14 free fermions in a floor plan of nine rectangles

A B · ·
· C · ·
D E F G
H I · ·

The lettered columns are 1, 3, 1 and 1 wide, and the rows, from the top, 1, 2, 1 and 2 high. Spinless fermions fill the lowest 14 levels λₙ of the continuum −∇² in their union, which has hard walls. Bound each level and the total energy. Is Weyl's two-term formula a bound?

Bounds are rounded outwards (lower ones down, upper ones up). Gaps and percentages come from the printed numbers.

With area 24, the Li–Yau bound on the sum is 2π×14²/24 ≥ 51.31. Cutting the region into rectangles, and freeing each side that isn't entirely wall, lowers every level. A rectangle's levels are π² times the sum of (half-waves/length)² along x and y:

piece | size | hard on | levels/π²
A | 1×1 | left, bottom, top | too high: (1/2)² + 1 = 5/4
BC | 3×3 | right, top | (1/6)² + (1/6)² = 1/18; (1/6)² + (1/2)² = 5/18; (1/2)² + (1/6)² = 5/18; (1/2)² + (1/2)² = 1/2; (1/6)² + (5/6)² = 13/18; (5/6)² + (1/6)² = 13/18; too high: (1/2)² + (5/6)² = 17/18
DEHI | 4×3 | left, bottom | (1/8)² + (1/6)² = 25/576; (3/8)² + (1/6)² = 97/576; (1/8)² + (1/2)² = 17/64; (3/8)² + (1/2)² = 25/64; (5/8)² + (1/6)² = 241/576; (5/8)² + (1/2)² = 41/64; (1/8)² + (5/6)² = 409/576; (7/8)² + (1/6)² = 457/576; too high: (3/8)² + (5/6)² = 481/576
FG | 2×1 | right, bottom, top | too high: (1/4)² + 1 = 17/16

Hard partitions raise every level:

piece | size | levels/π²
A | 1×1 | too high: 1 + 1 = 2
BC | 3×3 | (1/3)² + (1/3)² = 2/9; (1/3)² + (2/3)² = 5/9; (2/3)² + (1/3)² = 5/9; (2/3)² + (2/3)² = 8/9; (1/3)² + 1 = 10/9; 1 + (1/3)² = 10/9; too high: (2/3)² + 1 = 13/9
DEHI | 4×3 | (1/4)² + (1/3)² = 25/144; (1/2)² + (1/3)² = 13/36; (1/4)² + (2/3)² = 73/144; (3/4)² + (1/3)² = 97/144; (1/2)² + (2/3)² = 25/36; (3/4)² + (2/3)² = 145/144; (1/4)² + 1 = 17/16; 1 + (1/3)² = 10/9; too high: (1/2)² + 1 = 5/4
FG | 2×1 | too high: (1/2)² + 1 = 5/4

Crouzeix–Raviart levels μₙ on triangles of diameter at most h give 1/λₙ ≤ 1/μₙ + (0.1893h)² (Liu). This proves λ₁₈ ≥ 12.5, which lets the Lehmann–Goerisch method turn 17 piecewise polynomial Ritz functions into lower bounds. Level by level, there are four lower bounds and two upper ones:

n | ≥ cut | ≥ enclosing 6×6 box | ≥ Liu | ≥ Lehmann | ≤ Ritz | ≤ partitioned
1 | 0.42 | 0.54 | 1.13 | 1.1424 | 1.1425 | 1.72
2 | 0.54 | 1.37 | 1.94 | 1.9547 | 1.9548 | 2.20
3 | 1.66 | 1.37 | 3.07 | 3.0974 | 3.0975 | 3.57
4 | 2.62 | 2.19 | 3.50 | 3.5432 | 3.5433 | 5.01
5 | 2.74 | 2.74 | 4.68 | 4.7358 | 4.7359 | 5.49
6 | 2.74 | 2.74 | 5.15 | 5.2085 | 5.2086 | 5.49
7 | 3.85 | 3.56 | 5.66 | 5.7418 | 5.7419 | 6.65
8 | 4.12 | 3.56 | 6.44 | 6.5324 | 6.5326 | 6.86
9 | 4.93 | 4.66 | 7.35 | 7.4689 | 7.4691 | 8.78
10 | 6.32 | 4.66 | 7.70 | 7.8375 | 7.8376 | 9.94
11 | 7.00 | 4.93 | 8.48 | 8.6725 | 8.6729 | 10.49
12 | 7.12 | 5.48 | 9.57 | 9.7678 | 9.7693 | 10.97
13 | 7.12 | 5.48 | 10.22 | 10.4392 | 10.4419 | 10.97
14 | 7.83 | 6.85 | 10.39 | 10.6225 | 10.6238 | 10.97

Below, bracketing sums the cut and partitioned columns, and the finer Liu row and the last row sum theirs. The other rows are separate runs. Rows with a polynomial degree use Lehmann–Goerisch and Ritz, on meshes that are plain or graded towards the re-entrant corners. Liu's totals are compared with the last upper bound.

method | size | total ≥ | total ≤ | gap/upper | time
bracketing | 4 and 4 pieces | 59.0 | 99.2 | 41% | –
Liu, h = 0.79 | 372 edges | 69.61 | – | 20% | 30 ms
Liu, h = 0.20 | 6240 edges | 85.28 | – | 1.7% | 0.5 s
degree 2 | 109 functions | no bound, as Ritz value 17 is 13.59 | 93.20 | – | 5 ms
degree 3 | 262 functions | 82.5 | 87.5 | 5.7% | 20 ms
degree 3, graded | 688 functions | 84.7 | 87.2 | 2.9% | 40 ms
degree 5, graded | 3186 functions | 86.7646 | 86.7717 | 0.0082% | 0.2 s

With perimeter 26, Weyl's (24λ − 26√λ)/(4π) = n − 1/2 gives 1.66, 2.50, 3.27, 4.00, 4.71, 5.40, 6.07, 6.74, 7.40, 8.05, 8.69, 9.33, 9.96, 10.6. It is over 0.6% too high for n = 1, 2, 3, 4, 6, 7, 8 and 10 and over 0.6% too low for n = 9, 12 and 13, so it bounds the levels from neither side. Its total is 88.4.